112 electrons with spin and two valleys in a two-dimensional parabolic dot

N = 112 electrons with spin and two valleys have H = Σ½(pᵢ² + rᵢ²) + ΣV(rᵢⱼ) on ℝ², in oscillator units, with V = 1/r for each of 6216 pair distances r. E is the ground-state energy.

Bounds are rounded outwards (lower ones down, upper ones up), and the constants in the tangent bound in the safe direction. Gaps come from the printed numbers.

Filling shells gives 4 × 1 + 8 × 2 + 12 × 3 + 16 × 4 + 20 × 5 + 24 × 6 + 28 × 7 = 560 for V = 0, of which 559 is internal. Keeping fractions x of the internal kinetic energy and y of the trap leaves 559√(xy).

Tangent: convexity in r² gives 1/r ≥ 3/(2 × 5.1) − r²/(2 × 5.1³). Over 6216 pairs that uses 112 × 1/5.1³ ≤ 0.844321 of the trap, so E ≥ 1 + 559√0.155679 + 9324/5.1, at least 2049.79.

Pairs: give them 0.2 of the kinetic energy and 0.88 of the trap, as 0.4p²/112 + 0.88r²/224 + 1/r each. Its levels are certified to be at least 0.3046 if even and 0.3048 if odd, and the Young diagram [4²⁸] allows the most even pairs, (6216 − 1344)/2 = 2436. So E ≥ 1 + 559√(0.8 × 0.12) + 2436 × 0.3046 + 3780 × 0.3048 ≥ 2068.34. Giving them everything, as Hall and Post do, yields 2033.79.

Onsager: centre a countercharge 112 on the centre of mass, ρ = 0, with surface density ∝ √(6.65² − ρ²). In the plane its potential is at least 84π(1 − ρ²/88.445)/6.65, and its self-energy is 3763.2π/6.65. Spreading each electron on a sphere of radius 6.65/√336 costs at most √336/6.65. As field energy is positive, ΣV + 0.897355 × ½Σρᵢ² ≥ 1 × (2666.7161 − 308.7209) up to rounding, so E ≥ 1 + 559√0.102645 + 2357.9952, at least 2538.08.

From above, take the closed-shell determinant at internal frequency Ω. By relative quanta q, with 1/r in units of √(πΩ/2):
q | pairs | ⟨1/r⟩ | product
0 | 208929/512 | 1 | 408.064
1 | 121555/128 | 1/2 | 474.824
2 | 164745/256 | 1/2 | 321.768
3 | 135695/128 | 3/8 | 397.544
4 | 303135/512 | 3/8 | 222.023
5 | 54915/64 | 5/16 | 268.140
6 | 54831/128 | 5/16 | 133.865
7 | 35595/64 | 35/128 | 152.078
8 | 126063/512 | 35/128 | 67.325
9 | 35175/128 | 63/256 | 67.628
10 | 25641/256 | 63/256 | 24.649
11 | 10395/128 | 231/1024 | 18.320
12 | 9009/512 | 231/1024 | 3.969
The sum is 2560.197, so the energy is 1 + 279.5(Ω + 1/Ω) + 3208.731√Ω, and Ω = 0.29 gives E ≤ 2773.81.

Relative to the shift 2773.81 − 560, the gaps are 33% for the tangent, 32% for pairs and 11% for Onsager, so 2538.08 ≤ E ≤ 2773.81.

For other N:
N | free | tangent point | tangent bound | radius | Onsager | Ω | upper
56 | 200 | 4.1 | 650.57 | 5.35 | 768.01 | 0.33 | 871.13
111 | 553 | 5.1 | 2019.59 | 6.65 | 2499.33 | 0.29 | 2732.84
113 | 568 | 5.1 | 2080.40 | 6.65 | 2577.10 | 0.29 | 2815.58
224 | 1584 | 6.35 | 6460.88 | 8.3 | 8286.85 | 0.26 | 8825.15